A donor with mass ratio 0.5 in a cavity of radius 2, odd in z: finding a lower bound with a short, complete proof

An electron moves at distance r from a charge 1 fixed at the origin, and at distance ρ from the z axis. Its mass is 0.5 along z and 1 across, so throughout, the z terms of ∇² and of products of gradients are divided by 0.5. A hard wall confines it to r ≤ 2. E is the lowest level with angular momentum 0 about the z axis that is odd in z. In the crystal's effective atomic units
  H = −∇²/2 + V, with V = −1/r.
A large variational calculation gives a computed E, which guides the searches but is not used in the proofs. The task is to prove a lower bound without a basis set, and to find an upper bound.

The configurations are 0 ≤ ρ ≤ r ≤ 2. The lowest state is unique and has no nodes beyond those that its symmetry forces, so it is χ times a function of r and ρ, where χ = z. As ∇²χ = 0, ∇²(χf) = χΔf, where Δf = ∇²f + 2∇χ·∇f/χ. Then
  |∇r|² = 2 − ρ²/r², |∇ρ|² = 1, ∇r·∇ρ = ρ/r, Δr = 6/r + ρ²/r³, Δρ = 1/ρ.

The local energy of φ = χ exp(−S) is
  W = Hφ/φ = V + ΔS/2 − |∇S|²/2.
For any state ψ of this form, integration by parts gives ⟨ψ|H − W|ψ⟩ = ∫|∇ψ − ψ∇φ/φ|²/2 ≥ 0, so E ≥ inf W (Barta's inequality). Here S must be finite inside the region. It may have cusps, but no kink across a surface, which would add a delta function to W. To be checked by hand, the proof must be short, so allow at most 25 terms in the numerator of W minus a constant, as one fraction in r and ρ. Limits are for ε → 0⁺. Proved bounds are rounded outwards.

A beam search adds simple terms to S one at a time, within that limit, with constants sized from the variational calculation. At each step it keeps up to three forms of S, judged by their gap to the computed E and the length of the numerator, and in all it tries about 35. The steps below retrace the start of the winning form, and show in hindsight that all but the last fall short of the final bound. Each new term is compared with others that are picked afterwards, from those that do clearly worse, or from the best few of those that are too long for the search.

Start with S = αr + β ln(4 − r²), for which
  W = (3α − 1)/r + αρ²/(2r³) − 8β/(4 − r²) − 4βr²/(4 − r²)² + 2βρ²/(4 − r²)² − (α − 2βr/(4 − r²))² + ρ²(α − 2βr/(4 − r²))²/(2r²).
A search over simple configurations finds a few that bound inf W from above.
  At r = 2 − ε, ρ = 0 (at the wall, along the axis), ε²W tends to C₁ = −β² − β, which must not be negative.
  At r = 1, ρ = 0 (along the axis), W is W₁ = −α² + 4αβ/3 − 4β²/9 + 3α − 28β/9 − 1.
So inf W ≤ W₁ + C₁ = −α² + 4αβ/3 − 13β²/9 + 3α − 37β/9 − 1 = 383/162 − (6α − 4β − 9)²/36 − (18β + 19)²/324. Whatever the coefficients, that is at most 2.37.

Some candidates for a term γf, with all the coefficients optimized (computed):
  f | terms in the numerator | best γ | inf W
  r²/(2 + r) | 16 | 0.47 | 2.41
  r³ | 18 | 0.049 | 2.58
  ρ²/(1 + ρ) | 49 | 0.44 | 2.64
  ρ² | 14 | 0.22 | 2.73
  ρ | 20 | 0.26 | 2.53
The winning form has f = ρ², for which Δf = 4, so that S = αr + β ln(4 − r²) + γρ² and
  W = (3α − 1)/r + αρ²/(2r³) + 2γ − 2γ²ρ² − 8β/(4 − r²) − 4βr²/(4 − r²)² + 2βρ²/(4 − r²)² − (α − 2βr/(4 − r²))² + ρ²(α − 2βr/(4 − r²))²/(2r²) − 2γρ²(α − 2βr/(4 − r²))/r.
A search over simple configurations finds a few that bound inf W from above.
  At r = 2 − ε, ρ = 0 (at the wall, along the axis), ε²W tends to C₁ = −β² − β, which must not be negative.
  At r = 1.5, ρ = 1.5 (perpendicular to the axis), W is W₁ = −α²/2 + 12αβ/7 − 3αγ − 72β²/49 + 36βγ/7 − 9γ²/2 + 7α/3 − 296β/49 + 2γ − 2/3.
  At r = 1, ρ = 0 (along the axis), W is W₂ = −α² + 4αβ/3 − 4β²/9 + 3α − 28β/9 + 2γ − 1.
So inf W ≤ W₁/4 + 3W₂/4 + 5C₁/4 = −7α²/8 + 10αβ/7 − 3αγ/4 − 1147β²/588 + 9βγ/7 − 9γ²/8 + 17α/6 − 2995β/588 + 2γ − 11/12, which is concave. Whatever the coefficients, that is at most 2.794.

Some candidates for a term δf, with all the coefficients optimized (computed):
  f | terms in the numerator | best δ | inf W
  r²/(2 + r) | 18 | 0.48 | 2.83
  ρ²/r | 24 | no gain (meaning under about 1% of what is left to gain)
  ρ | 23 | 0.015 | 2.74
  ln(2 + r) | 14 | −1.6 | 2.86
  ln(2 + r² − ρ²) | 40 | 0.31 | 2.80
  ρ³/(1 + r)² | 71 | −0.064 | 2.76
Another candidate within the limit, r³, does better at this step. But the winning form has f = ln(2 + r), for which Δf = 6/(r(2 + r)) + ρ²/(r³(2 + r)) − 2/(2 + r)² + ρ²/(r²(2 + r)²), so that S = αr + β ln(4 − r²) + γρ² + δ ln(2 + r).
The winning form has one more term, r³, which raises inf W to about 3.017 (computed). But no short proof is found beyond this step, so stop here.
This step's optimum has α ≈ 1.12, β ≈ −1.00, γ ≈ 0.209 and δ ≈ −1.58. To leave room to round the coefficients, aim for E ≥ 2.84. No short proof of that is found, so settle for E ≥ 2.8. The best bound proved along the way is E ≥ 2.98, with S = 18r/25 − 49 ln(4 − r²)/50 + ρ²/5 − 18 ln(2 + r)/25 + r³/25, but its proof is not short enough to check by hand.

Round the coefficients to fractions one at a time, optimizing the rest again. Repeat with larger denominators, and keep the shortest proof found. With S = 9r/8 − ln(4 − r²) + 5ρ²/24 − 19 ln(2 + r)/12,
  ∂S/∂r = 9/8 − 19/(12(2 + r)) + 2r/(4 − r²) = (32 + 86r − 27r²)/(24(4 − r²))
  ∂S/∂ρ = 5ρ/12
  ΔS = 27/(4r) + 9ρ²/(8r³) + 5/6 − 19/(2r(2 + r)) − 19ρ²/(12r³(2 + r)) + 19/(6(2 + r)²) − 19ρ²/(12r²(2 + r)²) + 16/(4 − r²) + 8r²/(4 − r²)² − 4ρ²/(4 − r²)²
Multiply W − 2.8 by D = 5760r³(4 − r²)², which is positive, one part at a time:
  D(V − 2.8) = −92160r² − 258048r³ + 46080r⁴ + 129024r⁵ − 5760r⁶ − 16128r⁷
  DΔS/2 = 92160r² + 15360ρ² + 368640r³ − 137280r⁴ + 1440r²ρ² − 60480r⁵ − 20640r³ρ² + 19440r⁶ + 3240r⁴ρ² + 2400r⁷
  D|∇S|²/2 = 5r(2r² − ρ²)(32 + 86r − 27r²)² + 100r²ρ²(32 + 86r − 27r²)(4 − r²) + 500r³ρ²(4 − r²)²
    = 10240r³ − 5120rρ² + 55040r⁴ − 14720r²ρ² + 56680r⁵ + 14060r³ρ² − 46440r⁶ + 9220r⁴ρ² + 7290r⁷ − 16245r⁵ρ² + 2700r⁶ρ² + 500r⁷ρ²
  N = D(W − 2.8) = 15360ρ² + 100352r³ + 5120rρ² − 146240r⁴ + 16160r²ρ² + 11864r⁵ − 34700r³ρ² + 60120r⁶ − 5980r⁴ρ² − 21018r⁷ + 16245r⁵ρ² − 2700r⁶ρ² − 500r⁷ρ²
Put r = 2v and ρ = 2vw, with 0 ≤ v ≤ 1 and 0 ≤ w ≤ 1. Then
  N = 128v²N₁
  N₁ = 6272v − 18280v² + 480w² + 2966v³ + 320vw² + 30060v⁴ + 2020v²w² − 21018v⁵ − 8675v³w² − 2990v⁴w² + 16245v⁵w² − 5400v⁶w² − 2000v⁷w²
    = 2v(1 − w²)N₂ + w²N₃
  N₂ = 3136 − 9140v + 1483v² + 15030v³ − 10509v⁴ = (1 − v²)(125 + 6v)(5 − 8v)² + (1 − v²)(9 + 71v² + 1444v³)/4 + 5(1 − v)⁴(7 + 596v)/4
  N₃ = 480 + 6592v − 16260v² − 5709v³ + 27070v⁴ − 4773v⁵ − 5400v⁶ − 2000v⁷
    = 500v(1 − v²)(3 − 4v)² + 250(1 + 8v)(1 − 2v²)²(1 − v) + 200(1 − 2v²)²(1 − v³) + v³(1 − v³)(382 + 265v + 2923v²)/9 + (1 − v)⁴(270 + 4158v + 10872v² + 1157v³ + 2923v⁴)/9
In the final forms, every term is a product of squares and of factors that are nonnegative in the allowed ranges, so W ≥ 2.8 everywhere, and E ≥ 2.8.

For an upper bound, try ψ = χP, with P equal to (4 − r²) times a polynomial. With the parameters optimized (computed), a constant polynomial gives 3.680.
For one more term in it, eight candidates are tried. The best, and a few of those that do clearly worse, would give:
  r: 3.101
  r²: 3.134
  r² − ρ²: 3.418
Keep r.
The other seven are tried for the next term, and are listed in the same way:
  r³: 3.099
  r² − ρ²: 3.069
  ρ²: 3.073
  r⁴: 3.099
  rρ²: 3.082
Keep r² − ρ².

Take S = 0 and P = (17 − 8r + r² − ρ²)(4 − r²). By the variational principle E ≤ ⟨WP² + |∇P|²/2⟩/⟨P²⟩, where ⟨X⟩ is the mean of X with weight |χ|². Here
  W = V + ΔS/2 − |∇S|²/2 = −1/r
  P² = 4624 − 4352r − 744r² − 544ρ² + 1920r³ + 256rρ² − 479r⁴ + 240r²ρ² + 16ρ⁴ − 144r⁵ − 128r³ρ² + 90r⁶ − 18r⁴ρ² − 8r²ρ⁴ − 16r⁷ + 16r⁵ρ² + r⁸ − 2r⁶ρ² + r⁴ρ⁴
  |∇P|²/2 = 1024 − 512ρ²/r² + 1664r − 576ρ²/r − 860r² + 670ρ² − 992r³ + 112rρ² + 64ρ⁴/r + 784r⁴ − 532r²ρ² + 36ρ⁴ − 192r⁵ + 240r³ρ² − 48rρ⁴ + 16r⁶ − 30r⁴ρ² + 16r²ρ⁴ − 2ρ⁶
Averaged over directions with weight |χ|², ρ² → 2r²/5, ρ⁴ → 8r⁴/35 and ρ⁶ → 16r⁶/105. The radial integral has the weight r⁴, with r from 0 to 2. Every integrand is then a polynomial.
With the exact means, ⟨P²⟩ ≈ 125.83 and ⟨WP² + |∇P|²/2⟩ ≈ 386.15, which proves E ≤ 3.069.

Together, 2.8 ≤ E ≤ 3.069, a window of 0.269.